Is there a complete gap above band 2 of a rectangular lattice with plane group pg?

An atom in the infinite continuum has H = −∇² + V with

V = −2 sin x sin y + 2.5 sin x cos y + sin 2x sin y.

The coordinates are the phases bᵢ·r of the cell's reciprocal basis, so ∇² = ∂x² + 2∂y², with energies in units of ħ²b₁²/2m. Reciprocal vectors G = (h, j) have integer entries, and |G|² = h² + 2j². Bound Δ = min E₃(k) − max E₂(k), over the whole Brillouin zone of the primitive cell.

Bounds are rounded outwards (lower ones down, upper ones up), and squared distances are rounded up. Percentages and bounds on Δ come from the printed numbers, unless marked “before rounding” or “by slope”.

Term by term V ≥ −(2×1 + 2.5×1 + 1×1) = −5.5, and subdividing the cell proves V ≥ v = −3.45. Treated as separate oscillators (uncertified), the wells give Δ ≈ 2.8.

well at (in units of π) | per primitive cell | V | curvatures κ | quanta √(2κ) | lowest level
(0.61, 0.74) | 2 | −3.45 | 3.93, 7.85 | 2.80, 3.96 | −0.07

Symmetry and time reversal leave 1/4 of the zone, a quadrilateral with corners Γ = (0, 0), X = (1/2, 0), Y = (0, 1/2) and S = (1/2, 1/2), where |k|² ≤ 3/4. Plane waves up to a cutoff give upper bounds. On the rest H(k) ≥ d(G) = (|G| − |k|max)² − 3.45. If every d exceeds 1.2, subtracting Σ V|G⟩⟨G|V/(d − 1.2) over them (Schur) gives a lower matrix, whose levels below 1.2 are lower bounds at every k. Where a coarse search puts the edges, the two matrices give:

G² up to | waves | least d | E₂ at Γ | E₃ at Γ
4 | 11 | (√6 − 0.866)² − 3.45 ≈ −0.9 | ≤ −0.21, no lower bound | ≤ 0.96, no lower bound
11 | 27 | (√12 − 0.866)² − 3.45 ≈ 3.3 | [−0.479, −0.423] | [0.6901, 0.6998]
22 | 51 | (√24 − 0.866)² − 3.45 ≈ 12.8 | [−0.43333, −0.43283] | [0.69661, 0.69720]
44 | 101 | (√48 − 0.866)² − 3.45 ≈ 33.3 | [−0.43309, −0.43308] | [0.69689, 0.69690]

With 101 waves, the symmetry points and corners show that Δ ≤ 0.7 + 0.44 = 1.14:

k | levels for V = 0 | lower bands, roughly | E₂ | E₃
Γ | 0, 1 (×2) | −0.8 | [−0.44, −0.43] | [0.69, 0.70]
X | 1/4 (×2), 9/4 (×6) | −0.7 | [−0.63, −0.62] | [1.08, 1.09]
Y | 1/2 (×2), 3/2 (×4) | −0.6 | [−0.62, −0.61] | [1.10, 1.11]
S | 3/4 (×4) | −0.6 | [−0.61, −0.60] | [0.92, 0.93]

In between, use that H(k) − |k|² is affine in k. Cut the domain into six cells and freeze the two lowest states of each centre. Their top Ritz value is at least E₂ and convex in k, so the corners prove E₂ ≤ −0.34:

corners | top Ritz value there
Γ, (0, 1/4), (1/4, 1/4) | −0.34, −0.44, −0.46
Γ, (1/4, 0), (1/4, 1/4) | −0.35, −0.47, −0.45
(0, 1/4), Y, (1/4, 1/4) | −0.45, −0.52, −0.45
(1/4, 0), X, (1/4, 1/4) | −0.49, −0.58, −0.44
(1/4, 1/4), Y, S | −0.45, −0.50, −0.50
(1/4, 1/4), X, S | −0.49, −0.49, −0.43

For E₃, cut the domain afresh, and in each cell add to the lower matrix a large multiple of the projector on the centre's two lowest states. That has rank two, so the least eigenvalue μ is still at most E₃. For any point c, μ − |k − c|² is concave in k, so its least value at the corners bounds the whole cell. With rounded entries this gives E₃ ≥ 0.66:

corners | μ there | c | squared distance to c | least difference
Γ, Y, (1/4, 1/4) | 0.68, 1.04, 0.82 | (0, 0.07) | 0.01, 0.37, 0.13 | 0.67
Γ, (1/4, 0), (1/8, 1/8) | 0.66, 0.81, 0.75 | Γ | 0, 0.07, 0.05 | 0.66
(1/8, 1/8), (1/4, 0), (1/4, 1/4) | 0.74, 0.83, 0.86 | (1/8, 1/8) | 0, 0.05, 0.05 | 0.74
(1/4, 0), X, (1/4, 1/4) | 0.83, 1.06, 0.82 | (0.25, 0.14) | 0.04, 0.11, 0.03 | 0.79
(1/4, 1/4), Y, S | 0.84, 1.02, 0.82 | (0.39, 0.39) | 0.06, 0.18, 0.04 | 0.78
(1/4, 1/4), X, S | 0.83, 1.06, 0.79 | (0.43, 0.38) | 0.07, 0.30, 0.04 | 0.75

Conversely, E₂ ≥ −0.43309 at Γ and E₃ ≤ 0.69690 there too, so Δ ≤ 1.12999. The slack is the distance to that, as a share of its size. Now bisect the worst cell repeatedly, each half keeping its parent's bound if that is better. Here the corner values and distances aren't rounded. For comparison, the last column uses only that √(E + 3.45) has slope at most 1 in k, with at least as many cells.

cells | max E₂ ≤ | min E₃ ≥ | Δ ≥ | slack | time | Δ ≥, by slope
2 + 2 | −0.12 | 0.42 | 0.54 | 52% | 48 ms | −2.38
6 + 6 | −0.34 | 0.66 | 1.00 | 12% | 0.2 s | −0.74
24 + 24 | −0.43289 | 0.69682 | 1.12971 | 0.025% | 0.9 s | 0.18

So 1.12971 ≤ Δ ≤ 1.12999, and the gap is complete. Before rounding, the cutoff's uncertainty in the two levels behind the upper bound makes up under 1% of this interval. Discarding the cells whose bounds rule them out puts the maximum within 0.023 of Γ and the minimum within 0.028 of Γ, up to symmetry. The oscillator estimate is about 2.5 times the gap.

The same proof at other depths gives:

V scaled by | max E₂ | min E₃ | Δ
0.25 | [0.84, 0.85] | [0.90, 0.91] | [0.05, 0.07]
0.5 | [0.48, 0.49] | [0.91, 0.92] | [0.42, 0.44]
0.75 | [0.04, 0.05] | [0.82, 0.83] | [0.77, 0.79]
1 | [−0.43309, −0.43289] | [0.69682, 0.69690] | [1.12971, 1.12999]